Free energy of a mixed-spin Heisenberg cluster of seven sites

Quantum spins a, b, d, e, f, g of size 1/2 and c of size 3/2 have H = ΣJ S·S′ = 2 (a·b + b·d + b·e) + a·c + b·c + c·d + c·e + c·f + c·g. With ħ and Boltzmann's constant 1, bound F = −T ln Z at T = 1.

Bounds are rounded outwards (lower ones down, upper ones up), and the gaps between them come from the printed numbers.

There are 2⁶ × 4 = 256 states. With X = S(S + 1) = 3/4 and 15/4, the means mₙ of Hⁿ over them are m₁ = 0, m₂ = ΣJ²XX′/3 = (3×4×(3/4)² + 6×(3/4)×(15/4))/3 = 63/8 and, with three triangles, abc, bcd and bce, m₃ = (2/3)ΣΠ(JX) − ΣJ³XX′/6 = (2/3)(3×135/32) − (243/8)/6 = 27/8. Exact integer traces give the next ones as 1269/8, 3375/32, 1137321/256, 579789/256.

Adding angular momenta, 2 b·(a + d + e) ≥ −5/2 and c·(a + b + d + e + f + g) ≥ −6, so H ≥ −17/2. Parallel spins give the ceiling 6.

Z/256 is the mean over the spectrum of φ(x) = exp(−x), whose derivatives alternate in sign. A Gauss, Radau or Lobatto rule replaces the spectrum by a few weighted nodes with the same first K moments. It fixes none, one or both of those two ends as nodes, and the others are the roots of an orthogonal polynomial. By Hermite's remainder it overestimates Z if it has a node at −17/2, and otherwise underestimates it.
K = 2: Radau gives (63/641) φ(−17/2) + (578/641) φ(63/68) ≈ 483.0 + 0.4, so F ≥ −11.727.
   Radau gives (32/39) φ(−21/16) + (7/39) φ(6) ≈ 3.0486 + 0.0004, so F ≤ −6.659.
K = 3: Lobatto gives 0.04040 φ(−17/2) + 0.8285 φ(−123/230) + 0.1311 φ(6) ≈ 198.6 + 1.4 + 0.0003, so F ≥ −10.844.
   Gauss, from the roots of 56x² − 24x − 441, gives 0.53807 φ((6 − 3√690)/28) + 0.4619 φ((6 + 3√690)/28) ≈ 7.245 + 0.022, so F ≤ −7.528.
K = 4: Radau, from the roots of 15236x² − 29538x − 98667, gives 0.01701 φ(−17/2) + 0.6399 φ(−1.754) + 0.3431 φ(3.692) ≈ 83.60 + 3.70 + 0.01, so F ≥ −10.015.
   Radau, from the roots of 159x² + 383x − 660, gives 0.3278 φ(−3.571) + 0.5918 φ(1.162) + 0.08043 φ(6) ≈ 11.65 + 0.19 + 0.0002, so F ≤ −8.016.
K = 5: Lobatto, from the roots of 60578x² + 55736x − 299685, gives 0.0080544 φ(−17/2) + 0.4422 φ(−2.731) + 0.4828 φ(1.811) + 0.06696 φ(6) ≈ 39.59 + 6.79 + 0.08 + 0.0002, so F ≥ −9.384.
   Gauss, from the roots of 6316x³ − 724x² − 126912x − 15615, gives 0.19239 φ(−4.3620) + 0.6089 φ(−0.1232) + 0.1987 φ(4.600) ≈ 15.086 + 0.689 + 0.002, so F ≤ −8.303.
K = 6: Radau, from the roots of x³ − 2.05837x² − 16.3254x + 10.1152, gives 0.004429 φ(−17/2) + 0.29929 φ(−3.4758) + 0.5429 φ(0.5884) + 0.1534 φ(4.946) ≈ 21.77 + 9.67 + 0.30 + 0.001, so F ≥ −9.003.
   Radau, from the roots of x³ + 3.61786x² − 11.1029x − 17.9657, gives 0.103057 φ(−5.10361) + 0.5259 φ(−1.275) + 0.3179 φ(2.761) + 0.05312 φ(6) ≈ 16.96 + 1.88 + 0.02 + 0.0001, so F ≤ −8.482.

Twenty traces took 0.02 s. Gaps are relative to −T ln 256 − F, which is 3.08 at the last row's midpoint, and some odd K are skipped.
K | F ≥ | F ≤ | gap
6 | −9.003 | −8.482 | 17%
7 | −8.766 | −8.558 | 6.8%
8 | −8.685 | −8.604 | 2.6%
9 | −8.639 | −8.615 | 0.78%
10 | −8.6289 | −8.6215 | 0.24%
12 | −8.62337 | −8.62295 | 0.014%
14 | −8.623028 | −8.623013 | 0.00049%
15 | −8.6230165 | −8.6230149 | 5.2×10⁻⁵%
For the lower bound at K = 6, the bond-by-bond floor −12 gives −10.061, and the floor −7.01 from a certified diagonalization gives −8.751.

The susceptibility has χT = tr M²e^(−H/T)/Z, with M = ΣSᶻ. The same rules bound that trace, on the spectrum weighted by M², and it is divided by the opposite bound on Z. The mean of M² over all states is ΣX/3 = 11/4, that of M²H is (2/9)ΣJXX′ = 9/2, and higher powers of H give 903/32, 3375/32, 42537/64, 393261/128. With K = 12:
T | F ≥ | F ≤ | χT ≥ | χT ≤
4 | −23.118 | −23.117 | 1.836 | 1.837
2 | −12.849 | −12.848 | 1.279 | 1.280
1 | −8.624 | −8.622 | 0.717 | 0.719
1/2 | −7.48 | −7.41 | 0.30 | 0.44
1/4 | −7.73 | −7.13 | 0.01 | 5.35